Proving the ground-state spin of a linear σ bridge between a t₂g³ ion with an empty e_g orbital and an e_g² ion as the crystal field varies

The cluster has seven orbitals and seven electrons, with model parameters in eV:
- ion A: orbitals xz, yz, xy and z² at ε = −13, with z² raised by 1; U = 8, J = 1
- ligand L: orbital z at ε = −3; U = 3
- ion B: orbitals z² and x²−y² at ε = −11; U = 8, J = 1
Each atom has Σ εᵢnᵢ + U Σ nᵢ↑nᵢ↓, plus Kanamori's (U − 5J/2)nᵢnⱼ − 2J Sᵢ·Sⱼ + J(c†ᵢ↑c†ᵢ↓cⱼ↓cⱼ↑ + h.c.) for each pair of its orbitals. The hopping −t Σσ (c†ᵢσ cⱼσ + h.c.) has t = 1 for A(z²)–L(z) and B(z²)–L(z).

Let H(λ) be this Hamiltonian with λ eV added to the level of A(yz). E(S) is the finite model's lowest energy with seven electrons and total spin S. Which spin is lowest at each point of 0.5 ≤ λ ≤ 2?

Lower bounds are rounded down, intervals where the spin is proved are rounded inwards, and those that contain a crossing outwards. Percentages come from the printed intervals.

Values on a grid prove nothing in between, but each E is a minimum of functions linear in λ, and so is concave. It therefore lies above the chord through any two lower bounds, between their points, and below the straight line ⟨H(λ)⟩ of any one trial state, whose slope is that state's occupation of the raised orbitals. The lower bounds below come from verified Cholesky factorizations (the numbers of multiplets are 784 for S = 1/2 and 48 for S = 5/2; 1.5 s in all), and the lines from the lowest state at each point, rounded upwards.

λ | E(1/2) ≥ | line above E(1/2) | E(5/2) ≥ | line above E(5/2) | other spins ≥
0.5 | −44.2242 | −44.7241 + 1.0001λ | −44.2485 | −44.7484 + 1.0001λ | −44.2335
1 | −43.7242 | −44.7241 + 1.0001λ | −43.7485 | −44.7484 + 1.0001λ | −43.7335
1.2 | −43.5242 | −44.7241 + 1.0001λ | −43.5485 | −44.7484 + 1.0001λ | −43.5335
1.29 | −43.4526 | −43.4531 + 0.0005λ | −43.4585 | −44.7484 + 1.0001λ | −43.4435
1.3 | −43.4526 | −43.4531 + 0.0005λ | −43.4485 | −44.7484 + 1.0001λ | −43.4384
1.5 | −43.4526 | −43.453 + 0.0004λ | −43.4134 | −43.4138 + 0.0004λ | −43.4383
2 | −43.4524 | −43.4529 + 0.0004λ | −43.4133 | −43.4137 + 0.0003λ | −43.4382

Between λ = 1.29 and 1.3, the chord under E(1/2) minus the line −44.7484 + 1.0001λ above E(5/2) goes from 0.005671 to −0.00433, which gives S = 5/2 from 1.29 up to 1.29567. Between λ = 1.3 and 1.29, the chord under E(5/2) minus the line −43.4531 + 0.0005λ above E(1/2) goes from 0.00395 to −0.006045, which gives S = 1/2 from 1.3 down to 1.29605. The points were chosen one at a time, each near the middle of a long stretch that was still open. Using every interval's chords and the lines from its two ends, they decide this much:

point added | proved | share of the range left open
0.5 and 2 | S = 5/2 on (0.5, 0.53); S = 1/2 on (1.98, 2) | 97%
1 | S = 5/2 on (0.5, 1.02); S = 1/2 on (1.96, 2) | 63%
1.5 | S = 5/2 on (0.5, 1.03); S = 1/2 on (1.48, 2) | 30%
1.2 | S = 5/2 on (0.5, 1.22); S = 1/2 on (1.46, 2) | 16%
1.3 | S = 5/2 on (0.5, 1.284); S = 1/2 on (1.297, 2) | 0.87%
1.29 | S = 5/2 on (0.5, 1.29567); S = 1/2 on (1.29605, 2) | 0.025%

The sextet and the doublet cross somewhere in 1.29567 ≤ λ ≤ 1.29605. At λ = 1.3 their lines' slopes are 1.0001 and 0.0005, so raising λ favours the doublet.